Barta bounds for the 2pσ level of FeH²⁶⁺ at R = 0.12

An electron in ℝ³ has H = −½Δ − 26/r_A − 1/r_B in atomic units, with A and B fixed 0.12 apart. With ξ = (r_A+r_B)/0.12 and η = (r_B−r_A)/0.12, 2pσ is f(ξ)g(η), where f has no node and g has one node. We enclose its energy E without any integral.

Bounds are rounded outwards (lower ones down, upper ones up). Gaps come from the printed bounds.

For E = −(1250/9)p², 2r_Ar_B(H−E) acts on fg as the sum of
X = −(ξ²−1)∂² − 2ξ∂ + p²(ξ²−1) − 3.24ξ and Y = −(1−η²)∂² + 2η∂ + p²(1−η²) − 3η.
X's lowest eigenvalue α and Y's second β grow with p and cancel at 2pσ, so α + β ≥ 0 at some p proves E ≥ −(1250/9)p². Barta's inequality, applied between the nodes, keeps them within the ranges of Xf/f and Yg/g for trial functions with the right numbers of nodes. These ratios have poles unless Xf and Yg vanish at the nodes.

From below, take p = 0.82, t = (ξ−1)/(ξ+1) in [0,1), and f = (ξ+1)^(0.98) e^(−0.82ξ)h(t). Then Xf/f has the term (1.64×1.98 − 3.24)ξ ≥ 0.0072, and the rest is −2.5872 − 0.9604t − [t(1−t)²h″ + (1 − 3.32t − 0.96t²)h′]/h. Put h = exp(∫v dt) with v = 0.24. That makes the rest
−2.8272 − 0.2212t + 0.3456t² − 0.0576t³,
whose turning and end values are −2.8272 at t = 0, −2.8648 at 0.35 and −2.7604 at 1. Adding the ξ term's 0.0072, α ≥ −2.858.
Put g = (η−0.54)exp(∫v dη) with v = ℓ + (η−0.54)(0.02 − 0.01η), where ℓ ≈ 0.7623 has the least degree that makes Yg vanish at 0.54. Then Yg/g = 0.6724 − 3η − 0.6724η² − (1−η²)(0.5901 + 0.0182η − 0.0144η² − 0.0005η³ + 0.0001η⁴) + 2η(0.7515 + 0.0254η − 0.01η²) − (−2.7833 − 1.5446η − 0.04η² + 0.02η³), the last bracket coming from differentiating the factor (η−0.54). That is
2.8655 + 0.0293η + 0.0229η² − 0.0213η³ − 0.0145η⁴ − 0.0005η⁵ + 0.0001η⁶,
whose turning and end values are 2.8665 at η = −1, 2.8583 at −0.46, 2.8868 at 0.77 and 2.8816 at 1. So β ≥ 2.858, α + β ≥ 0, and E ≥ −(1250/9)(0.82)² ≥ −93.39. Here and below, coefficients are shown rounded, but each step and value uses the exact ones.

From above, take p = 0.8, and f = (ξ+1)^(1.02) e^(−0.8ξ)h(t). Then Xf/f has the term (1.6×2.02 − 3.24)ξ ≤ −0.008, and the rest is −2.652 − 1.040t − [t(1−t)²h″ + (1 − 3.16t − 1.04t²)h′]/h. Put h = exp(∫v dt) with v = 0.25. That makes the rest
−2.902 − 0.313t + 0.385t² − 0.063t³,
whose turning and end values are −2.902 at t = 0, −2.971 at 0.46 and −2.892 at 1. Adding the ξ term's −0.008, α ≤ −2.90.
Put g = (η−0.54)exp(∫v dη) with v = ℓ + (η−0.54)(0.01), where ℓ ≈ 0.762 has the least degree that makes Yg vanish at 0.54. Then Yg/g = 0.64 − 3η − 0.64η² − (1−η²)(0.583 + 0.015η + 0.0001η²) + 2η(0.757 + 0.01η) − (−2.803 − 1.525η − 0.02η²)
= 2.860 + 0.023η − 0.017η² + 0.015η³ + 0.0001η⁴,
which runs from 2.805 at η = −1 to 2.882 at 1. So β ≤ 2.89, α + β ≤ −0.01, and E ≤ −(1250/9)(0.8)² ≤ −88.8.

At p = 0.82, α's floor −2.858 becomes −3.55 without the coefficient 0.24. At p = 0.82, β's floor 2.858 becomes 2.22 with the node 0.54 at 0.49, 2.54 with the node 0.54 at 0.59, 2.80 without the coefficient 0.02 and 2.835 without the coefficient −0.01. Without (ξ+1)^(0.98), Xf/f would fall like −1.6ξ and give no bound.

Tuning p, the nodes and the polynomials in the two exponents, of the listed degrees in t and η, gives these bounds on E. It starts from a fit to the finite-difference results below. The slack is how far the floors lie under α and β at the true p.
degrees | lower | upper | gap/(−E) | slack under α, β | time
0, 1 | −116 | −81 | 38% | 0.7, 0.06 | 40 ms
0, 2 | −112 | −81 | 33% | 0.7, 0.01 | 60 ms
1, 3 | −92.9 | −91.0 | 2.1% | 0.009, 0.0008 | 90 ms
1, 4 | −92.9 | −91.0 | 2.1% | 0.009, 8×10⁻⁵ | 90 ms
2, 5 | −92.619 | −92.553 | 0.071% | 0.001, 6×10⁻⁶ | 80 ms
3, 7 | −92.5757 | −92.5719 | 0.0041% | 3×10⁻⁵, <10⁻⁶ | 0.1 s
4, 9 | −92.57495 | −92.57477 | 0.00019% | 4×10⁻⁶, <10⁻⁶ | 0.1 s

Finite differences, uncertified, give E ≈ −92.5748 and α = −β ≈ −2.863, with g vanishing at η ≈ 0.538.